Two equal rooms joined by two doors

The hard box 0 < x < 14, 0 < y < 10 has a thin hard wall at x = 7, open for 2 < y < 3 and 4 < y < 8. Bound the lowest levels of the continuum −∇².

Bounds, including those on the lowest level's shift, are rounded outwards (lower ones down, upper ones up). Gaps and the shift come from the printed numbers.

Without the wall, the first levels are 37π²/2450 = 0.1491 and 149π²/4900 = 0.300117. With the doors shut, the first is 149π²/4900 = 0.300117. At energy E, the mode sin qy with q = mπ/10 has κ = √(q² − E), and with unit value at the wall and zero at both ends, its slope drops there by D = 2κ coth 7κ.

Weinstein's method lowers the levels by relaxing ψ = 0 on the wall to the single condition ∫gψ dy = 0. Take g = 1 on (0, 1.75), 5 on (1.75, 2), 6 on (3, 3.25), 4 on (3.25, 3.75), 12 on (3.75, 4), 11 on (8, 8.25) and 2 on (8.25, 10), so that G = ∫g sin qy dy = [1 + 4 cos(7q/4) − 5 cos(2q) + 6 cos(3q) − 2 cos(13q/4) + 8 cos(15q/4) − 12 cos(4q) + 11 cos(8q) − 9 cos(33q/4) − 2 cos(10q)]/q. At E = 0.229:

m | κ | D | G | G²/D ≤
1 | 0.36098i | −1.0226 | 9.4698 | −87.69
2 | 0.40717 | 0.8198 | 2.6887 | 8.82
3 | 0.8120 | 1.624 | 5.8664 | 21.20
4 | 1.162 | 2.324 | −8.198 | 28.92
5 | 1.496 | 2.992 | 1.028 | 0.36
6 | 1.823 | 3.646 | 2.075 | 1.19
7 | 2.1464 | 4.293 | 4.144 | 4.01
8 | 2.4673 | 4.935 | 2.618 | 1.39
9 | 2.7866 | 5.573 | −5.398 | 5.23
10 | 3.105 | 6.210 | −3.013 | 1.47

The later terms add at most 13.66, for a total of at most −1.44. A negative total means that the constraint removes the one level below E, so λ₁ ≥ 0.229. From above, let ψ solve −∇²ψ = Eψ in each room. Across the doors it is piecewise linear, with 0 at the ends and 1 at 2.5, 4 at 4.5, 6 at 6 and 4 at 7.5. Its transform is F = [−2 sin(2q) + 4 sin(5q/2) − 2 sin(3q) − 8 sin(4q) + 20/3 sin(9q/2) + 8/3 sin(6q) + 20/3 sin(15q/2) − 8 sin(8q)]/q². At E = 0.238:

m | κ | D | F | F²D ≤
1 | 0.37323i | −1.277 | 15.795 | −318.5
2 | 0.39596 | 0.7981 | −7.782 | 48.4
3 | 0.8064 | 1.613 | −6.069 | 59.5
4 | 1.158 | 2.316 | 6.920 | 111.0
5 | 1.493 | 2.986 | −0.336 | 0.4
6 | 1.8207 | 3.641 | −1.248 | 5.7
7 | 2.1443 | 4.289 | −0.995 | 4.3
8 | 2.4655 | 4.931 | −1.216 | 7.3
9 | 2.785 | 5.570 | 2.241 | 28.0
10 | 3.1035 | 6.207 | 0.405 | 1.1

The later terms add at most 45.3, for a total of at most −7.5. This has the sign of ∫|∇ψ|² − Eψ², so λ₁ ≤ 0.238. With several functions of each kind the sums become matrices, whose negative eigenvalues count the levels. The first row below starts afresh, with a constant g on each piece of wall and a single hat function in each door, and later rows subdivide these, most finely near the wall's tips. Levels that the first row already fixes to within 0.05% are left out.

functions g, ψ | λ₁ | λ₃ | λ₅ | λ₁'s gap/shift | time
3, 2 | 0.222 to 0.249 | 0.533 to 0.567 | 0.662 to 0.709 | 40% | 90 ms
12, 8 | 0.2306 to 0.2351 | 0.5485 to 0.5531 | 0.6737 to 0.6820 | 6.7% | 0.1 s
22, 18 | 0.2320 to 0.2331 | 0.5498 to 0.5510 | 0.6761 to 0.6781 | 1.6% | 0.2 s
46, 38 | 0.23247 to 0.23258 | 0.5502 to 0.5504 | 0.6769 to 0.6772 | 0.16% | 0.4 s

The shift of λ₁ from the shut room is 0.06753 to 0.06765, and the table divides by the first. This shift is also the splitting from the lowest odd state, since that ignores the doors.